Bounds on the magnetization curve of the spin-1/2 Heisenberg antiferromagnet on the doubly decorated honeycomb lattice, J = (1, 1)

Spins 1/2 sit on the infinite honeycomb lattice with two extra sites in a row on every bond. Its 2D cell has eight sites (A1, A2, B1 to B6), and B6(−1,0) is B6 shifted by (−1,0) cells. Each cell's nine bonds form two symmetry classes:
class 1, J₁ = 1: A1–B1, A1–B2, A1–B3, A2–B4, A2–B5, A2–B6 (making three-arm stars)
class 2, J₂ = 1: B1–B4, B2–B6(−1,0), B3–B5(0,−1) (making dimers)
H = Σ J Sᵢ·Sⱼ − h Σ Sᶻᵢ counts each bond once, with ħ = 1. Bound the ground-state energy per site e at every h ≥ 0, and the field h* at which all spins become polarized.

Decimal bounds and ranges are rounded outwards (lower ends down, upper ends up). Gaps and the trial energy's size come from the rounded bounds.

Let c₁, c₂ be the mean of ⟨S·S⟩ over each class, and m that of ⟨Sᶻ⟩, which by site letter is m = (1/4)m(A) + (3/4)m(B). Then e = (3/4)c₁ + (3/8)c₂ − hm. A piece with total spin T has Tᶻ ≤ T, so any rising line under its levels, plotted against T, is an operator inequality in Tᶻ. Averaged over the piece's symmetry copies, it holds for these means in any state. S₁, S₂, … are a piece's spins as listed, and a sum of spins shares its letter with its quantum number.

The bond A1–B1 has levels −3/4, 1/4 at T = 0, 1, so c₁ ≥ max[−3/4, m(A) + m(B) − 3/4].
The bond B1–B4 likewise gives c₂ ≥ max[−3/4, 2m(B) − 3/4].
(a) On the three-arm star {A1, B1, B2, B3}, K = S₂+S₃+S₄ and T = S₁+K give S₁·K = (1/2)T(T+1) − (1/2)K(K+1) − 3/8. Its lowest level for each T is −3/4, −5/4, 3/4 at T = 0, 1, 2, and Tᶻ averages to m(A) + 3m(B). So
  3c₁ ≥ max[−5/4, 2m(A) + 6m(B) − 13/4].
(b) On the two-arm star {B1, A1, B4}, K = S₂+S₃ and T = S₁+K give S₁·K = (1/2)T(T+1) − (1/2)K(K+1) − 3/8. Its lowest level for each T is −1, 1/2 at T = 1/2, 3/2, and Tᶻ averages to m(A) + 2m(B). So
  c₁ + c₂ ≥ max[−1, (3/2)m(A) + 3m(B) − 7/4].

Minimizing e under these, with c₁ ≤ 1/4, c₂ ≤ 1/4, |m(A)| ≤ 1/2 and |m(B)| ≤ 1/2, gives a broken line:
h | optimal c₁, c₂ | optimal m(A), m(B) | e ≥
0 to 3/2 | −5/12, −7/12 | 1/4, 1/12 | −17/32 − (1/8)h
3/2 to 5/2 | −5/12, −1/12 | 0, 1/3 | −11/32 − (1/4)h
above 5/2 | 1/4, 1/4 | 1/2, 1/2 | 9/32 − (1/2)h
As e is concave in h, and its slope is at least −1/2, only the corners need proof, each by a positive combination of the inequalities:
  h = 0: e = (3/8)c₁ + (3/8)(c₁ + c₂) ≥ −5/32 − 3/8 = −17/32
  h = 3/2: e = (3/8)(c₁ − m(A) − m(B)) + (3/8)(c₂ − 2m(B)) + (3/8)c₁ ≥ −9/32 − 9/32 − 5/32 = −23/32
  h = 5/2: e = (3/8)(c₁ − m(A) − m(B)) + (3/8)(c₂ − 2m(B)) + (1/8)(3c₁ − 2m(A) − 6m(B)) ≥ −9/32 − 9/32 − 13/32 = −31/32

Trial states give upper bounds. In the cone state the spins have azimuth 0° at A1, 180° at A2, 180° at B1, 180° at B2, 180° at B3, 0° at B4, 0° at B5, 0° at B6 in every cell, and one polar angle θ. So e ≤ −(9/32) sin²θ + (9/32) cos²θ − (1/2)h cos θ, which is least at cos θ = (4/9)h, up to 1.
State 1 has A1, B4, B5 and B6 down and the rest up: c₁ = −1/4, c₂ = −1/4 and m = 0, so e ≤ −9/32.
State 2 has each class-2 bond at its lowest level with T = Tᶻ = 0, and the other spins up: c₁ = 0, c₂ = −3/4 and m = 1/8, so e ≤ −9/32 − (1/8)h.
State 3 has all spins up: c₁ = 1/4, c₂ = 1/4 and m = 1/2, so e ≤ 9/32 − (1/2)h.

The pieces are added one at a time below. Gaps are relative to 0.281, the size of the trial energy at h = 0. The last column is what the inequalities allow once e is at most the trial energy, before that is rounded.
h | e ≥ from bonds | with (a) | with (b) | e ≤ | gap | m over its saturated value
0 | −0.844 | −0.594 | −0.532 | −0.281 (state 1) | 89% | ≤ 0.55
0.5 | −0.844 | −0.636 | −0.594 | −0.343 (state 2) | 89% | ≤ 0.63
1 | −0.844 | −0.678 | −0.657 | −0.406 (state 2) | 89% | ≤ 0.75
1.5 | −0.844 | −0.719 | −0.719 | −0.531 (cone) | 67% | ≤ 0.88
2 | −0.969 | −0.844 | −0.844 | −0.725 (cone) | 42% | 0.19 to 0.98

Above h = 5/2 the lower bound equals the polarized state's energy, so h* ≤ 5/2. The cone is lower than that state up to h = 9/4. Small tilts εu, with u = −5, 5, 3, 3, 3, −3, −3, −3 on A1, A2, B1, B2, B3, B4, B5, B6, do better. As Σ(uᵢ − uⱼ)² is 384 and 108 by class, they change a cell's energy by ε²/2 times hΣSᵢuᵢ² − ΣJSᵢSⱼ(uᵢ − uⱼ)² = 52h − 123, which is negative for h < 123/52. So 2.365 ≤ h* ≤ 2.500.